Ising model on the hyperkagome lattice, with J₁, J₂ and J₂‴

The infinite hyperkagome lattice has sites (1,−1,−1), (2,0,−1), (−1,1,−1), (1,0,0), (0,1,0), (−1,2,0), (−1,−1,1), (0,0,1), (2,2,1), (0,−1,2), (2,1,2), (1,2,2), repeated with periods (4,0,0), (0,4,0) and (0,0,4), with metric R² = x² + y² + z². Each site has a spin σ = ±1, and H = Σ J σᵢσⱼ, counting each pair once, with couplings labelled by symmetry class.

class | R² | example | pairs per site
1 | 2 | (1,0,0) to (0,1,0) | 2
2 | 6 | (2,0,−1) to (0,1,0) | 2
2‴ | 6 | (1,0,0) to (2,2,1) | 1

Bound the ground-state energy per site, E₀, for (J₁, J₂, J₂‴) = (6, 4, 3), (−3, 1, 1), (5, 1, −1), (−8, 1, 1) and (3, 1, 2).

With spatial averages C = ⟨σᵢσⱼ⟩, the energy per site is E = 2J₁C₁ + 2J₂C₂ + J₂‴C₂‴. An inequality that holds in every state of a small cluster can be averaged over all the cluster's symmetry images. That makes it a linear constraint on these moments in any configuration, periodic or not. Below, a, b, c, … are the values on a cluster's sites, in order, and brackets give the classes of their pairs. Each step adds a constraint that the last optimum violates, and minimizes E again. The steps were picked from a wider search, with the final certificate known.

For (6, 4, 3), E = 12C₁ + 8C₂ + 3C₂‴. Term by term, E ≥ −23 at the moments (C₁, C₂, C₂‴) = (−1, −1, −1).
On the triangle a (2,0,−1), b (1,0,0), c (0,1,0) [ab, bc in class 1; ac in 2], ⟨(a+b+c)²⟩ = 3 + 4C₁ + 2C₂ ≥ 1, as the sum is odd, so L₁ = 1 + 2C₁ + C₂ ≥ 0. It was −2 at the last optimum; now linear programming gives E ≥ −11 at (0, −1, −1).
On the equilateral triangle a (−1,2,0), b (0,0,1), c (−2,1,2) [ab, ac in 2; bc in 2‴], (a+b+c)² ≥ 1 gives L₂ = 1 + 2C₂ + C₂‴ ≥ 0. It was −2; now E ≥ −9 at (−1/2, 0, −1).
On (1,0,0), (0,1,0), (0,0,1) [all pairs in class 1], (a+b+c)² ≥ 1 gives L₃ = 1 + 3C₁ ≥ 0. It was −1/2; now E ≥ −23/3 at (−1/3, −1/3, −1/3).
The certificate is E + 23/3 = 2L₁ + 3L₂ + (8/3)L₃, in which no term is negative. From above, a search of periodic cells suggests σ = −1 only where x ≡ 0 mod 2 (12-site cell). Per cell 16 of 24, 16 of 24 and 8 of 12 pairs are antiparallel, which matches the optimum, so E₀ = −23/3.
Relative to the ordering energy (a uniformly random configuration’s energy minus this one’s), 23/3, the gap went 200%, 43%, 17%, 0, and dropping one constraint reopens it to 17% (L₁), 43% (L₂) or 17% (L₃). For general couplings the multipliers are 2J₂ − 2J₂‴ on L₁, J₂‴ on L₂ and (2J₁ − 4J₂ + 4J₂‴)/3 on L₃. Varying J₂‴ alone, the proof holds for 1 ≤ J₂‴ ≤ 4. Below 1 the structure is beaten by σ = −1 only at (1,0,0), (3,2,0), (2,2,1), (3,3,1), (2,0,3), (1,3,3), with periods (4,0,0), (0,4,0), (0,0,4) (12-site cell), with moments (0, −1, 1). Above 4 it is beaten by σ = −1 only at (0,1,0), (2,2,1), (3,3,1), (2,1,2), (0,3,2), (1,3,3), with periods (4,0,0), (0,4,0), (0,0,4) (12-site cell), with moments (−1/3, 0, −1).

For (−3, 1, 1), E = −6C₁ + 2C₂ + C₂‴. With L₁ to L₃, E ≥ −7 at (1, −1, 1).
On the sites of L₁, (a−b+c)² ≥ 1 gives L₄ = 1 − 2C₁ + C₂ ≥ 0. It was −2; now E ≥ −5 at (1, 1, −1).
On the sites of L₂, (b+c−a)² ≥ 1 gives L₅ = 1 − 2C₂ + C₂‴ ≥ 0. It was −2; now E ≥ −4 at (1/2, 0, −1).
On a (−1,2,0), b (0,1,0), c (1,0,0), d (2,2,1), e (3,2,0), f (1,3,−1) [ab, bc, de in 1; cd, ef, fa in 2‴], one of a = b, b = c, c ≠ d, d = e, e ≠ f, f ≠ a must fail. Their failure rates obey 3(1 − C₁)/2 + 3(1 + C₂‴)/2 ≥ 1, or L₆ = 4 − 3C₁ + 3C₂‴ ≥ 0. It was −1/2; now E ≥ −35/9 at (5/9, 1/9, −7/9).
The certificate is E + 35/9 = (8/3)L₄ + (1/3)L₅ + (2/9)L₆. Take σ = −1 only at (1,0,−4), (2,1,−2), (2,0,−1), (3,1,−1), (1,0,0), (0,1,0), (3,2,0), (0,0,1), (3,3,1), (0,3,2), (3,2,4), (2,2,5), (3,3,5), (2,1,6), (1,2,6), (0,3,6), (2,0,7), (1,3,7), with periods (4,0,0), (0,4,0), (0,0,12) (36-site cell). Per cell 16 of 72, 32 of 72 and 32 of 36 pairs are antiparallel, which matches the optimum, so E₀ = −35/9.
Relative to the ordering energy, 35/9, the gap went 80%, 29%, 2.9%, 0, and dropping one constraint reopens it to 80% (L₄), 11% (L₅) or 2.9% (L₆). For general couplings the multipliers are (−4J₁ − 2J₂ − 2J₂‴)/3 on L₄, (−2J₁ − 4J₂ − J₂‴)/3 on L₅ and (2J₁ + 4J₂ + 4J₂‴)/9 on L₆. Varying J₂ alone, the proof holds for 1/2 ≤ J₂ ≤ 5/4. Below 1/2 the structure is beaten by σ = +1 everywhere, with moments (1, 1, 1).

For (5, 1, −1), E = 10C₁ + 2C₂ − C₂‴. With L₁ to L₆, E ≥ −5 at (−1/3, −1/3, 1).
The certificate is E + 5 = 2L₁ + 2L₃ + (1 − C₂‴). Take σ = −1 only at (1,0,−4), (0,0,−3), (2,1,−2), (0,3,−2), (1,−1,−1), (3,1,−1), (2,4,−1), (3,−6,0), (0,−3,0), (3,−2,0), (0,1,0), (3,−5,1), (0,0,1), (3,3,1), (0,4,1), (2,6,1), (3,7,1), (1,−2,2), (0,−1,2), (2,1,2), (1,2,2), (2,5,2), (3,−3,3), (2,4,3), (1,7,3), (1,0,4), (0,1,4), (2,2,5), (1,2,6), (2,0,7), with periods (4,0,0), (0,8,−4), (0,4,8) (60-site cell). Per cell 80 of 120, 80 of 120 and 8 of 60 pairs are antiparallel, and the moments are (−1/3, −1/3, 11/15), so −5 ≤ E₀ ≤ −71/15. The gap, 4/15, comes from 1 − C₂‴ = 4/15. The search did not close it.
Relative to the ordering energy, 71/15, the gap is 5.6%, and dropping one constraint widens it to 34% (L₁) or 90% (L₃). The simpler choice of σ = −1 only at (2,0,−5), (3,1,−5), (2,1,−2), (0,3,−2), (3,1,−1), (3,−6,0), (1,0,0), (3,6,0), (2,−6,1), (2,−2,1), (0,0,1), (3,3,1), (0,4,1), (3,7,1), (0,−5,2), (1,−2,2), (2,1,2), (1,2,2), (1,−5,3), (1,−1,3), (1,0,4), (0,1,4), (2,0,7), (0,1,8), with periods (4,0,0), (0,4,4), (0,8,−8) (48-site cell) has moments (−1/3, −1/3, 2/3), so the certificate's nonzero term is 1 − C₂‴ = 1/3, and it lies 1/3 above the lower bound.

For (−8, 1, 1), E = −16C₁ + 2C₂ + C₂‴. With L₁ to L₆, E ≥ −13 at (1, 1, 1).
The certificate is E + 13 = 4L₄ + L₅ + 8(1 − C₁). Take σ = +1 everywhere. Per cell 0 of 24, 0 of 24 and 0 of 12 pairs are antiparallel, which matches the optimum, so E₀ = −13.
Relative to the ordering energy, 13, dropping one constraint reopens the gap to 31% (L₄) or 10% (L₅). As C₂ = 1 + L₄ − 2(1 − C₁), and C₂ ≤ 1 always, any configuration within ε of E₀ has 1 − (1/4)ε ≤ C₂ ≤ 1.

For (3, 1, 2), E = 6C₁ + 2C₂ + 2C₂‴. With L₁ to L₆, E ≥ −4 at (−1/3, 0, −1).
The certificate is E + 4 = L₂ + 2L₃ + (1 + C₂‴). Take σ = −1 only at (0,1,0), (2,2,1), (3,3,1), (2,1,2), (0,3,2), (1,3,3), with periods (4,0,0), (0,4,0), (0,0,4) (12-site cell). Per cell 16 of 24, 12 of 24 and 12 of 12 pairs are antiparallel, which matches the optimum, so E₀ = −4.
Relative to the ordering energy, 4, dropping one constraint reopens the gap to 17% (L₂) or 25% (L₃). For general couplings the multipliers are J₂ on L₂, 2J₁/3 on L₃ and J₂‴ − J₂ on (1 + C₂‴). Varying J₂ alone, the proof holds for 0 ≤ J₂ ≤ 2. Above 2 the structure is beaten by σ = −1 only where x ≡ 0 mod 2 (12-site cell), with moments (−1/3, −1/3, −1/3).

The searches whose results were kept took 0.4 s.